Five protons and seven neutrons in the 0g9/2 shell with a delta force: bounds on the lowest I = 1, T = 1 level

Five protons and seven neutrons occupy one j = 9/2 orbit, a finite basis of 20 states, as in the simplest model of ⁹²Rh on a ⁸⁰Zr core. In MeV,
H = −2 n₀ − 2.06 n₁ − 0.48 n₂ − 0.9 n₃ − 0.25 n₄ − 0.73 n₅ − 0.15 n₆ − 0.8 n₇ − 0.08 n₈ − 1.45 n₉,
where n_J counts the pairs of angular momentum J = 0, …, 9 (isospin 1 for even J, 0 for odd). The pair energies are those of an attractive contact force whose spin-triplet strength is 2 times its singlet strength, scaled and rounded. Bound E, the lowest of the 39 levels with total spin I = 1 and isospin T = 1.

Bounds are rounded outwards (lower ones down, upper ones up), and the certificate's collected terms down. Gaps and percentages come from the printed numbers.

⟨H⟩ depends only on the mean n_J ≥ 0, so minimizing it under any conditions that every state obeys bounds E from below. There are 12·11/2 = 66 pairs, so E ≥ 66·(−2.06) = −135.96. Written as a sum over pairs, T² fixes Y = n₀ + n₂ + n₄ + n₆ + n₈ at T(T + 1)/2 + 3·12·10/8 = 46. Likewise I² fixes X = 2 n₁ + 6 n₂ + 12 n₃ + 20 n₄ + 30 n₅ + 42 n₆ + 56 n₇ + 72 n₈ + 90 n₉ at I(I + 1) + 12·10·j(j + 1) = 2 + 2970 = 2972. These sum rules give −89.75, at n₀ = 535/18, n₈ = 293/18 and n₉ = 20.

The square of the rank-k multipole operator (k = 2, …, 9) can't be negative. Recoupled into pairs, it is G_k = 12 + 2 Σ R_k(J) n_J ≥ 0, with R_k(J) = −10(−1)^J{9/2 9/2 J; 9/2 9/2 k} (a 6j symbol). The isovector one (k ≥ 1) is G′_k = 36 + 2 (Σ_(J even) − 3 Σ_(J odd)) R_k(J) n_J ≥ 0. The eight holes form pairs too. In a channel of w = 2J + 1 (singlet) or 3(2J + 1) (triplet) states, reordering the operators counts h_J = n_J + w(1 − 2·12/20) ≥ 0 of them, so n₀ ≥ 3/5, n₁ ≥ 3/5, n₂ ≥ 3, n₃ ≥ 7/5, n₄ ≥ 27/5, n₅ ≥ 11/5, n₆ ≥ 39/5, n₇ ≥ 3, n₈ ≥ 51/5 and n₉ ≥ 19/5. The SO(5) quasi-spin Casimir gives n₀ = [(12 − v)(14 − v)/4 + t(t + 1) − 2]/10 at seniority v and reduced isospin t. State counting allows (v, t) = (2, 0), (4, 1), (6, 2), (6, 1), (6, 0) and (8, 1), with n₀ = 14/5, 2, 8/5, 6/5, 1 and 3/5, so n₀ ≤ 14/5.

Of these 28 inequalities the minimum violates 17. Each step imposes the violated one that raises the bound most. Only the closest runners-up are named, and bounds come from the unrounded minima.
1. Imposing n₀ ≤ 14/5 gives E ≥ −51.34, at n₀ = 14/5, n₁ = 20, n₂ ≈ 2.70 and n₈ ≈ 40.50. In its place, G₅ (which was −54) would give −60.03, G₇ (which was −48) would give −66.46 and G₃ (which was −52) would give −68.33.
2. G₃ = 12 − (6006 n₀ + 4550 n₁ + 2093 n₂ − 555 n₃ − 2429 n₄ − 2709 n₅ − 1120 n₆ + 1568 n₇ + 2940 n₈ − 1764 n₉)/3003 is −65.4 there. Imposing G₃ ≥ 0 gives E ≥ −48.36, at n₀ = 14/5, n₂ ≈ 23.48, n₆ ≈ 12.96, n₈ ≈ 6.76 and n₉ = 20. In its place, n₇ ≥ 3 would give −48.54, n₅ ≥ 11/5 would give −48.79 and G′₉ (which was −71) would give −49.42.
3. Imposing n₇ ≥ 3 gives E ≥ −45.45, at n₀ = 14/5, n₂ ≈ 20.53, n₆ ≈ 16.04, n₇ = 3, n₈ ≈ 6.63 and n₉ = 17. In its place, n₅ ≥ 11/5 would give −45.99.
4. Imposing n₅ ≥ 11/5 gives E ≥ −43.08, at n₀ = 14/5, n₂ ≈ 18.58, n₅ = 11/5, n₆ ≈ 15.93, n₇ = 3, n₈ ≈ 8.69 and n₉ = 74/5. In its place, n₃ ≥ 7/5 would give −43.92.
5. Imposing n₃ ≥ 7/5 gives E ≥ −41.55, at n₀ = 14/5, n₂ ≈ 16.54, n₃ = 7/5, n₅ = 11/5, n₆ ≈ 16.77, n₇ = 3, n₈ ≈ 9.88 and n₉ = 67/5. In its place, G′₁ (which was −69) would give −42.35.
6. G′₁ = 36 − (198 n₀ − 570 n₁ + 174 n₂ − 450 n₃ + 118 n₄ − 234 n₅ + 30 n₆ + 78 n₇ − 90 n₈ + 486 n₉)/99 is −51.4 there. Imposing G′₁ ≥ 0 gives E ≥ −41.01, at n₀ = 14/5, n₁ ≈ 3.6114, n₂ ≈ 8.4050, n₃ = 7/5, n₅ = 11/5, n₆ ≈ 24.0890, n₇ = 3, n₈ ≈ 10.7060 and n₉ ≈ 9.7886. In its place, G₉ (which was −11) would give −41.14.
7. G′₂ = 36 + (66 n₀ − 174 n₁ + 43 n₂ − 69 n₃ + n₄ + 57 n₅ − 32 n₆ + 96 n₇ − 12 n₈ − 108 n₉)/33 is −16.2 there. Imposing G′₂ ≥ 0 gives E ≥ −40.88, at n₀ = 14/5, n₁ ≈ 3.55, n₂ ≈ 4.60, n₃ = 7/5, n₄ ≈ 18.73, n₅ ≈ 2.29, n₇ = 3, n₈ ≈ 19.87 and n₉ ≈ 9.76. In its place, G′₉ (which was −0.062) would give −40.99.
8. Imposing n₆ ≥ 39/5 gives E ≥ −40.23, at n₀ = 14/5, n₁ ≈ 3.09, n₂ ≈ 6.45, n₃ = 7/5, n₄ ≈ 11.88, n₅ ≈ 2.97, n₆ = 39/5, n₇ = 3, n₈ ≈ 17.07 and n₉ ≈ 9.54. In its place, G′₄ (which was −12) would give −40.40.
Now all 28 hold, and n₅ ≥ 11/5 is no longer tight. For a certificate, subtract the conditions with rounded multipliers, collect terms, and give all 66 pairs the lowest coefficient:
H ≥ H − 1.3295 (14/5 − n₀) − 0.17008 G₃ − 0.019786 h₇ − 0.45286 h₃ − 0.063371 G′₁ − 0.13178 G′₂ − 0.083379 h₆ − 1.0203 (Y − 46) − 0.0075547 (X − 2972)
≥ 57.9410 − 1.4875 n₀ − 1.4875 n₁ − 1.4875 n₂ − 1.4875 n₃ − 1.4875 n₄ − 1.4875 n₅ − 1.4875 n₆ − 1.4875 n₇ − 1.4875 n₈ − 1.4875 n₉
≥ 57.9410 − 66·1.4875 ≥ −40.24. The unrounded certificate, which isn't printed, proves the stronger −40.23.
Leaving out one group at a time, the linear program falls to −41.13 without the G′_k, to −40.94 without seniority, to −40.76 without the odd-rank G_k and to −40.48 without the hole pairs, and can spare the even-rank G_k.

Trial states in this sector bound E from above. One of greatest G₂, with n_J ≈ 1.40, 1.76, 7.73, 2.81, 9.54, 3.38, 10.68, 4.01, 16.66, 8.04, gives E ≤ −35.31. The best I = 1, T = 1 vector in 1,790 determinants (0.3 s), with n_J ≈ 2.31, 2.25, 5.81, 2.40, 9.03, 3.50, 12.25, 4.64, 16.60, 7.21, gives E ≤ −36.35. The best vector's excess of 3.89 MeV over −40.24 comes from the certificate's terms (multiplier times value in the unrounded state), led by 0.13178·9.62 for G′₂ (33%), 0.063371·14.9 for G′₁ (24%), 1.3295·0.488 for (14/5 − n₀) (17%), 0.45286·0.996 for h₃ (12%) and 0.083379·4.45 for h₆ (10%).

For O of the form a†a†a† (T1) or a†a†a (T2), the three-body terms of O†O + OO† ≥ 0 cancel, which leaves 49 matrix conditions on the n_J, of size ≤ 10. Step 8 violates 30, above all T2 at rank 7/2 and isospin 1/2. That one implies −28 n₀ − 16 n₁ + 20 n₂ + 81 n₃ − 6 n₄ + 17 n₅ + 8 n₆ + 65 n₇ − 12 n₈ − 35 n₉ ≥ 0, where step 8 has −188, and this cut alone gives −39.75. With all 49, a minimum (uncertified) has n_J ≈ 2.80, 2.26, 6.33, 2.10, 9.40, 3.12, 11.39, 4.14, 16.09, 8.38.
conditions | E ≥ | gap | time
sum rules | −89.75 | 1233% | <1 ms
linear program | −40.23 | 90% | 3 ms
+ T1 | −39.89 | 82% | 30 ms
+ T2 | −38.28 | 45% | 70 ms
Gaps to the upper bound are shares of the 4.33 MeV of binding below −32.02, the mean energy of all T = 1 states. So −38.28 ≤ E ≤ −36.35 MeV, with the lower bound from the T2 row, whose own certificate isn't printed.

For 12 nucleons and I = 1, each isospin has its own value of Y, and so its own two lower bounds and upper bound:
T | levels | linear program | + T1, T2 | E ≤
0 | 14 | −39.39 | −37.52 | −34.91
1 | 39 | −40.23 | −38.28 | −36.35
2 | 13 | −36.23 | −34.35 | −32.44
3 | 4 | −31.80 | −31.09 | −28.72
The best trial state has T = 1, but these figures don't exclude T = 0 as the lowest.